Two unequal rooms joined by three doors

The hard box 0 < x < 8, 0 < y < 7 has a thin hard wall at x = 6, open for 0 < y < 1, 2 < y < 3 and 4 < y < 7. Bound the lowest levels of the continuum −∇².

Bounds, including those on the lowest level's shift, are rounded outwards (lower ones down, upper ones up). Gaps, percentages and the shift come from the printed numbers.

Without the wall, the first levels are 113π²/3136 = 0.3556 and 65π²/784 = 0.8183. With the doors shut, the first is 85π²/1764 = 0.47558. At energy E, the mode sin qy with q = mπ/7 has κ = √(q² − E), and with unit value at the wall and zero at both ends, its slope drops there by D = κ(coth 6κ + coth 2κ).

Weinstein's method lowers the levels by relaxing ψ = 0 on the wall to the single condition ∫gψ dy = 0. Take g = 3 on (1, 1.25), 3 on (1.25, 1.75), 7 on (1.75, 2), 9 on (3, 3.25), 5 on (3.25, 3.75) and 12 on (3.75, 4), so that G = ∫g sin qy dy = [3 cos(q) + 4 cos(7q/4) − 7 cos(2q) + 9 cos(3q) − 4 cos(13q/4) + 7 cos(15q/4) − 12 cos(4q)]/q. At E = 0.449:

m | κ | D | G | G²/D ≤
1 | 0.497574i | −2.838 | 10.268 | −37.15
2 | 0.5972 | 1.316 | 3.572 | 9.70
3 | 1.168 | 2.358 | −3.947 | 6.61
4 | 1.6655 | 3.335 | 1.377 | 0.57
5 | 2.1416 | 4.284 | 4.424 | 4.57
6 | 2.608 | 5.216 | −3.248 | 2.03
7 | 3.0693 | 6.139 | −6.491 | 6.87
8 | 3.5273 | 7.055 | −0.147 | 0.01
9 | 3.983 | 7.966 | 3.001 | 1.14
10 | 4.4377 | 8.875 | 0.550 | 0.04

The later terms add at most 4.06, for a total of at most −1.55. A negative total means that the constraint removes the one level below E, so λ₁ ≥ 0.449. From above, let ψ solve −∇²ψ = Eψ in each room. Across the doors it is piecewise linear, with 0 at the ends and 1 at 0.5, 3 at 2.5, 6 at 4.5 and 6 at 5.5. Its transform is F = [4 sin(q/2) − 2 sin(q) − 6 sin(2q) + 12 sin(5q/2) − 6 sin(3q) − 12 sin(4q) + 12 sin(9q/2) + 4 sin(11q/2)]/q². At E = 0.455:

m | κ | D | F | F²D ≤
1 | 0.503567i | −3.851 | 9.4322 | −342.6
2 | 0.59218 | 1.3076 | −8.6562 | 98.0
3 | 1.1652 | 2.353 | 5.669 | 75.7
4 | 1.664 | 3.332 | −0.821 | 2.3
5 | 2.140 | 4.281 | −3.133 | 42.1
6 | 2.607 | 5.214 | 2.303 | 27.7
7 | 3.0683 | 6.137 | 2.432 | 36.3
8 | 3.5265 | 7.053 | −0.205 | 0.3
9 | 3.9825 | 7.965 | −0.535 | 2.3
10 | 4.437 | 8.874 | 0.270 | 0.7

The later terms add at most 46.4, for a total of at most −10.8. This has the sign of ∫|∇ψ|² − Eψ², so λ₁ ≤ 0.455. With several functions of each kind the sums become matrices, whose negative eigenvalues count the levels. The first row below starts afresh, with a constant g on each piece of wall and a single hat function in each door, and later rows subdivide these, most finely near the wall's tips.

functions g, ψ | λ₁ | λ₂ | λ₃ | λ₄ | λ₁'s gap/shift | time
2, 3 | 0.448 to 0.459 | 0.989 to 1.027 | 1.159 to 1.205 | 1.547 to 1.618 | 45% | 0.2 s
8, 8 | 0.4499 to 0.4529 | 1.001 to 1.010 | 1.166 to 1.179 | 1.574 to 1.593 | 12% | 0.2 s
16, 19 | 0.45084 to 0.45157 | 1.003 to 1.006 | 1.169 to 1.173 | 1.578 to 1.582 | 3.0% | 0.3 s
36, 44 | 0.451144 to 0.451202 | 1.004 to 1.005 | 1.171 to 1.172 | 1.579 to 1.580 | 0.24% | 0.7 s

The shift of λ₁ from the shut room is 0.02437 to 0.02444, and the table divides by the first. That is 20% of what removing the wall would give, with 71% of it open.